Three qubits on a chain with ZZ coupling, and one mode with transverse coupling

With Pauli matrices X, Y, Z and an untruncated oscillator a, in units of a's quantum,
H = 1.5(Z₁ + Z₂ + Z₃) − 0.25(Z₁Z₂ + Z₂Z₃) + a†a + 0.4(X₁ + X₂ + X₃)(a + a†).
Bound the ground energy E from below, by sums of squares and by constraints on the ground state's moments.

Bounds are rounded outwards (lower ones down, upper ones up). Gaps and percentages come from the printed numbers.

H is real and commutes with Z₁Z₂Z₃(−1)^(a†a) and the relabelling (3 → 1, 1 → 3). A Ritz state with up to 8 quanta gives E ≤ −5.12094361, which is S ≈ 0.121 below the uncoupled level at −5.000. Dropping the square A†A with A = 0.4(X₁ + X₂ + X₃) + a leaves −0.48 + 1.5(Z₁ + Z₂ + Z₃) − 0.32(X₁X₂ + X₁X₃ + X₂X₃) − 0.25(Z₁Z₂ + Z₂Z₃), so E ≥ −5.5307, a gap of 3.4 S.

Any other squares A†A may be dropped too, if what remains acts on the qubits alone. Letting A combine a, a† and qubit operators of the same symmetry gives −5.1221, closing 99.7% of that gap. No single further pair of terms, a symmetrized Pauli operator times a lowering and a raising operator, gains much.

Pruned and rounded, such a certificate is H = R + Σ Qᵢⱼvᵢ†vⱼ, with Q positive semidefinite and given by its lower triangle:
v = (X₁ + X₃, i(Y₁ + Y₃), X₂, iY₂, a, a†),
Q = [0.335; −0.321, 0.318; 0.257, −0.248, 0.451; −0.25, 0.248, −0.438, 0.434; 0.248, −0.16, 0.242, −0.165, 0.903; 0.152, −0.16, 0.158, −0.165, 0, 0.097].
Expanding reproduces H's terms with oscillators, here up to adjoints and relabelling:
X₁a: 0.248 + 0.152 = 0.4
X₂a: 0.242 + 0.158 = 0.4
a†a: 0.903 + 0.097 = 1
iY₁a: 0.16 − 0.16 = 0
iY₂a: 0.165 − 0.165 = 0
What remains is R = −2.288 + 0.858(Z₁ + Z₃) + 0.624Z₂ − 0.514(X₁X₂ + X₂X₃) − 0.496(Y₁Y₂ + Y₂Y₃) − 0.25(Z₁Z₂ + Z₂Z₃) − 0.67X₁X₃ − 0.636Y₁Y₃, whose lowest eigenvalue gives E ≥ −5.13. This short version closes 98% of the first gap.

Allowing every A that is linear in the oscillator is the same as minimizing ⟨H⟩ over moments of degree 2 with all ⟨A†A⟩ ≥ 0, and gives −5.12094381. An eigenstate also has ⟨[H, O]⟩ = 0.
A ground state has ⟨O†[H, O]⟩ ≥ 0 as well, since O cannot lower its energy. One case limits the fourth moment:
O = a²: ⟨0.8(X₁a†²a + X₂a†²a + X₃a†²a) + 2a†²a²⟩ ≤ 0.

In the table O runs over the products whose commutator fits the degree, and ⟨Oᵢ†[H, Oⱼ]⟩ is a positive matrix. A row keeps the bound from a subset of its constraints if that came out higher.
constraints | moments | lower bound | gap/S | time
degree 2: squares | 67 | −5.12094381 | 1.7e-6 | 10 ms
and [H, O] | 67 | −5.12094365 | 3.3e-7 | 20 ms
and O†[H, O] | 67 | −5.12094365* | 3.3e-7 | 0.1 s
degree 4: squares alone | 161 | −5.12094381 | 1.7e-6 | 50 ms
and O†[H, O] for O = a² | 161 | −5.12094379 | 1.5e-6 | 80 ms
and [H, O] | 161 | −5.12094364 | 2.5e-7 | 80 ms
and O†[H, O] | 161 | −5.12094364* | 2.5e-7 | 0.9 s
*Proved, but the solver was too inaccurate to tell whether these constraints give more.
Squares of degree 4 alone gain nothing, as their quartic terms cannot cancel. The solver's residuals are bounded with the ground state's ‖aᵏψ‖ ≤ 1.2ᵏ, which follows from taking those powers for O. Maximizing ⟨H⟩ under the last row's constraints gives E ≤ −5.1209431 with no trial state.

With ⟨H⟩ held below the Ritz bound, the sixth row encloses these moments of the equal mixture of ground states:
moment | first row's optimum (uncertified) | proved
⟨Z₁⟩ | −0.977 | [−0.9772, −0.9771]
⟨Z₂⟩ | −0.981 | [−0.9811, −0.9810]
⟨Z₁Z₂⟩ | 0.960 | [0.9598, 0.9599]
⟨X₁a⟩ | −0.124 | [−0.1239, −0.1238]
⟨X₂a⟩ | −0.113 | [−0.1132, −0.1131]
⟨a²⟩ | 0.144 | [0.1443, 0.1444]
⟨a†a⟩ | 0.051 | [0.0505, 0.0506]